The hyperfine ground state of a trapped electron with 78 nuclei

A spin 1/2, S₁, has H = Σ A S₁·I (model values, MHz) with 6 × ³⁹K (I = 3/2, A = 40), 6 × ¹⁹F (I = 1/2, A = 20), 6 × ³⁵Cl (I = 3/2, A = 6), 12 × ²³Na (I = 3/2, A = 5), 24 × ²³Na (I = 3/2, A = 3) and 24 × ³⁹K (I = 3/2, A = 2). Bound the lowest energy E₀.

Bounds are rounded outwards (lower ones down, upper ones up), term by term in the sums for δ. Errors come from the printed bounds.

E₀ is at least the sum of the minima of H's parts, and for spins a ≤ b a dot product lies between −a(b+1) and ab. Nucleus by nucleus, E₀ ≥ −6×40×(1/2)×(3/2 + 1) − 6×20×(1/2)×(1/2 + 1) − 6×6×(1/2)×(3/2 + 1) − 12×5×(1/2)×(3/2 + 1) − 24×3×(1/2)×(3/2 + 1) − 24×2×(1/2)×(3/2 + 1) = −660.

Call the groups' total spins S₂ to S₇. A star of bonds has no sign problem, so by Perron–Frobenius the ground state has each at its largest size, K = 6×3/2 = 9 for S₂, 6×1/2 = 3 for S₃, 6×3/2 = 9 for S₄, 12×3/2 = 18 for S₅, 24×3/2 = 36 for S₆ and 24×3/2 = 36 for S₇. Lieb–Mattis gives its total spin, S = |9 + 3 + 9 + 18 + 36 + 36 − 1/2| = 221/2. The collinear state gives E₀ ≤ −(1/2)×(40×9 + 20×3 + 6×9 + 5×18 + 3×36 + 2×36) = −372, and group by group E₀ ≥ −40×(1/2)×(9 + 1) − 20×(1/2)×(3 + 1) − 6×(1/2)×(9 + 1) − 5×(1/2)×(18 + 1) − 3×(1/2)×(36 + 1) − 2×(1/2)×(36 + 1) = −410.

Slice the couplings into nested layers, each with one coupling to a sum of spins S(…):
  20 S₁·S₂ ≥ −20×(1/2)×(9 + 1) = −100
  14 S₁·S(2,3) ≥ −14×(1/2)×(12 + 1) = −91
  S₁·S(2,3,4) ≥ −1×(1/2)×(21 + 1) = −11
  2 S₁·S(2,3,4,5) ≥ −2×(1/2)×(39 + 1) = −40
  S₁·S(2…6) ≥ −1×(1/2)×(75 + 1) = −38
  2 S₁·S(2…7) ≥ −2×(1/2)×(111 + 1) = −112
So E₀ ≥ −392.

For spin 1/2 and A > 0 the ground state has every group up and the central spin down, mixed with single flip-flops. Its energy is −ΣAK/2 − δ, where the secular equation reads δ = Σ A²K/(2ΣAK + 2δ − A). Here 2ΣAK = 1488 and A²K = 40²×9 = 14400, 20²×3 = 1200, 6²×9 = 324, 5²×18 = 450, 3²×36 = 324, 2²×36 = 144. The right side falls with δ, so upper and lower bounds alternate, starting from half the largest A:
  δ ≤ 20 gives δ ≥ 14400/1488 + 1200/1508 + 324/1522 + 450/1523 + 324/1525 + 144/1526 ≥ 9.67 + 0.79 + 0.21 + 0.29 + 0.21 + 0.09 = 11.26
  δ ≥ 11.26 gives δ ≤ 14400/1470.52 + 1200/1490.52 + 324/1504.52 + 450/1505.52 + 324/1507.52 + 144/1508.52 ≤ 9.8 + 0.81 + 0.22 + 0.3 + 0.22 + 0.1 = 11.45
  δ ≤ 11.45 gives δ ≥ 14400/1470.9 + 1200/1490.9 + 324/1504.9 + 450/1505.9 + 324/1507.9 + 144/1508.9 ≥ 9.789 + 0.804 + 0.215 + 0.298 + 0.214 + 0.095 = 11.415
  δ ≥ 11.415 gives δ ≤ 14400/1470.83 + 1200/1490.83 + 324/1504.83 + 450/1505.83 + 324/1507.83 + 144/1508.83 ≤ 9.791 + 0.805 + 0.216 + 0.299 + 0.215 + 0.096 = 11.422
So E₀ ≥ −(1488/4 + 11.422) = −383.422, and E₀ ≤ −383.415.

From above, couple spins of sizes a and b to c (a ⊗ b → c), step by step. In a coupled state Sᵢ acts as gᵢS(X) (projection theorem), with g = 1 at first. Joining X to Y adds the energy G times the product S(X)·S(Y), where G = Σ A gᵢgⱼ over the bonds between them:
  Align S(2,3,4) to 21: g = 1/7 for spin 3 and 3/7 for spin 9.
  Align S(5,6,7) to 90: g = 1/5 for spin 18 and 2/5 for spin 36.
  S₁ with S(2,3,4), 1/2 ⊗ 21 → 41/2: product (440.75 − 0.75 − 462)/2 = −11, G = 40×(3/7) + 20×(1/7) + 6×(3/7) = 158/7, energy −1738/7; g scales by (0.75 − 11)/440.75 = −1/43 and 44/43.
  S(1,2,3,4) with S(5,6,7), 41/2 ⊗ 90 → 221/2: product (12320.75 − 440.75 − 8190)/2 = 1845, G = 5×(−1/43)×(1/5) + 3×(−1/43)×(2/5) + 2×(−1/43)×(2/5) = −3/43, energy −5535/43.
So E₀ ≤ −1738/7 − 5535/43 < −377.00, with S = 221/2.

Diagonalizing 7 states certifies −383.4198 ≤ E₀ ≤ −383.4197 MHz. Measured from the upper end, and relative to the 11.4197 that it gains below the collinear state, the errors are 2422% for nuclei, 233% for groups, 75% for layers, 0.020% for δ's lower bound on E₀ and 56% for the coupled state. At total Sᶻ = 221/2, ⟨Sᶻ⟩ ≈ −0.485 for S₁, 8.987 for S₂, 2.999 for S₃, 9.000 for S₄, 18.000 for S₅, 36.000 for S₆ and 36.000 for S₇, which add up to it apart from rounding.